Bose–Hubbard model on the kagome bilayer at fixed chemical potential: moment bootstrap

Each site of the infinite kagome bilayer (one layer directly above the other) holds any number of bosons, n = b†b. A site has 4 in-plane bonds and 1 interlayer bond.
H = −Σ_in-plane (b_i†b_j + h.c.) − Σ_interlayer (b_i†b_j + h.c.) + 10 Σ n_i(n_i − 1) − 7 Σ n_i.
Bound e, the lowest energy per site over all particle numbers.

Bounds and proved ranges are rounded outwards (lower ends down, upper ends up). Gaps come from the rounded bounds.

For a first lower bound, dropping (b_i − b_j)†(b_i − b_j) ≥ 0 from every bond leaves 10n(n − 1) − 12n on each site. For n = 0, 1, 2, … this convex function starts 0, −12, −4, 24, so e ≥ −12.

Trial states give the upper bounds −7.41 from a mean-field product with ⟨n⟩ = 0.99 and |⟨b⟩| = 0.67; −7.50 from a product of clusters of 3 sites.

The bootstrap works with the moments of a large periodic lattice's ground state, which stays a ground state when averaged over the space group, complex conjugation and the global phase. Let 1 be a neighbour of site 0 across an in-plane bond and 2 be a neighbour across an interlayer bond, and average over the choices. Then
e = −7⟨n⟩ + 10⟨b†²b²⟩ − 4⟨b₀†b₁⟩ − ⟨b₀†b₂⟩.
Minimizing this under constraints that the ground state obeys gives a lower bound. For any operators O, the matrix ⟨O†O′⟩ is positive (positivity), and ⟨[H, O]⟩ = 0 (stationarity). As no O can lower the energy, the matrix G(O, O′) = ½⟨O†[H, O′] + O′†[H, O]⟩ is positive too (stability). For example,
G(b, b) = 7⟨n⟩ − 20⟨b†²b²⟩ + 4⟨b₀†b₁⟩ + ⟨b₀†b₂⟩
G(b†, b†) = −7 + 33⟨n⟩ + 20⟨b†²b²⟩ − 4⟨b₀†b₁⟩ − ⟨b₀†b₂⟩
G(n, n) = 4⟨b₀†b₁⟩ + ⟨b₀†b₂⟩
G(b², b²) = −6⟨b†²b²⟩ − 40⟨b†³b³⟩ + 8⟨b₀†²b₀b₁⟩ + 2⟨b₀†²b₀b₂⟩
G(b†b², b†b²) = −13⟨b†²b²⟩ − 53⟨b†³b³⟩ − 20⟨b†⁴b⁴⟩ + 8⟨b₀†²b₀b₁⟩ + 2⟨b₀†²b₀b₂⟩ + 4⟨b₀†³b₀²b₁⟩ + ⟨b₀†³b₀²b₂⟩
G(b†², b†²) = 12 + 264⟨n⟩ + 246⟨b†²b²⟩ + 40⟨b†³b³⟩ − 16⟨b₀†b₁⟩ − 4⟨b₀†b₂⟩ − 8⟨b₀†²b₀b₁⟩ − 2⟨b₀†²b₀b₂⟩
G(b, b†b²) = −13⟨b†²b²⟩ − 20⟨b†³b³⟩ + 4⟨b₀†²b₀b₁⟩ + ⟨b₀†²b₀b₂⟩

The first rung is positivity for the operators 1, b₀², b₀³, and b, b† and n on site 0 and its 5 neighbours. Later rungs add stationarity and stability, which grow with the moments in use, and these groups of operators with their adjoints (not counting any that the first rung has):
hops (10 operators): b_i†b_j, n_j on bonds at site 0
far (24 operators): b within two steps
cubics (52 operators): b_i, n_i b_i, n_i b_j, b_i†b_j² on the hops' bonds
pairs (21 operators): b_i², b_i b_j there
quartics (31 operators): b_i†²b_i², b_i†²b_i b_j, n_i n_j there
integers: ⟨O†(n₀ − m)(n₀ − m − 1)O′⟩ is positive, for m = 0…3 and O of degree 2 or less
Each dual certificate is checked in interval arithmetic. Its residual is controlled by a priori bounds ⟨b†ᵏbᵏ⟩ ≤ 1.6, 0.97, 0.40, 0.24, … for k = 1, 2, …, which follow from G(bᵏ, bᵏ) ≥ 0.

Each row keeps the earlier constraints. Where there was a choice, the first column shows the gap that each candidate would leave, and the best was taken. Gaps to −7.50 are relative to the size of the best trial state's hopping energy, which is 2.19.
gap if added | added | moments | largest matrix | e ≥ | gap | seconds (other candidates excluded)
– | first rung | 13 | 7 | −12.11 | 211% | 0.02
– | stationarity and stability | 23 | 7 | −12.11 | 211% | 0.02
hops 45%, far 211%, cubics 46%, pairs 211%, quartics 170%, integers 205% | hops | 122 | 17 | −8.48 | 45% | 0.06
far 44%, cubics 33%, pairs 40%, quartics 31%, integers 45% | quartics | 300 | 48 | −8.18 | 31% | 0.2
far 31%, cubics 26%, pairs 30%, integers 28% | cubics | 804 | 48 | −8.08 | 26% | 2
far 21%, pairs 26%, integers 26% | far | 1121 | 48 | −7.96 | 21% | 4
pairs 21%, integers 20% | integers | 1121 | 48 | −7.94 | 20% | 6
– | pairs | 1121 | 48 | −7.93 | 20% | 5
The last rung has 106 stationarity equations. Its gap is 40% without stability, 28% without cubics, 26% without far, 24%* without quartics, 24% without hops, 21% without integers and still 20% without stationarity or without pairs. An asterisk means that the solver stalled short of the optimum, and the entry is the best that was certified with those constraints or some of them.

Some optimal moments of the first and last rungs follow. They are uncertified, and quantities at an optimum use their unrounded values. Extremizing a moment on the last rung, with the energy held below the best trial state's, proves a range for it. A dash marks a first-rung moment that isn't in e, or a range that wasn't calculated.
moment | first rung | last rung | proved range
⟨n⟩ | 1.10 | 1.00 | 0.90 to 1.07
⟨b†²b²⟩ | 0.11 | 0.15 | 0.03 to 0.25
⟨b₀†b₁⟩ | 1.10 | 0.49 | 0.17 to 0.59
⟨b₀†b₂⟩ | 1.100 | 0.492 | –
⟨n₀n₁⟩ | – | 0.964 | –
⟨b†³b³⟩ | – | 0.006 | –
At the last optimum, G(b, b†b²)² ≤ G(b, b) G(b†b², b†b²) reads 0.678² ≤ 6.43 × 0.628. The bounds leave open whether the density is exactly 1. In all, −7.93 ≤ e ≤ −7.50. Fitted to the last rung's moments, the operator A ≈ b₀ + 3.92n₀b₀ − 0.53 Σ_in-plane b_j − 0.3 Σ_interlayer b_j + 0.097n₀ Σ_in-plane b_j − 0.015n₀ Σ_interlayer b_j − 0.47 Σ_in-plane n_j b_j + 0.15 Σ_interlayer n_j b_j has ⟨A†A⟩ = 0.013 before rounding, against 1.0 for its first term alone, so its square is a nearly tight constraint.

With stationarity, stability, hops, quartics and cubics added, at other chemical potentials:
coefficient of Σ n | e ≥ | trial state's e | ⟨n⟩
3 | −0.45 | −0.29 | 0.15 to 0.46
−2 | −3.50 | −3.03 | 0.61 to 0.98
−12 | −13.39 | −12.85 | 0.98 to 1.39
−17 | −20.08 | −19.38 | 1.24 to 1.70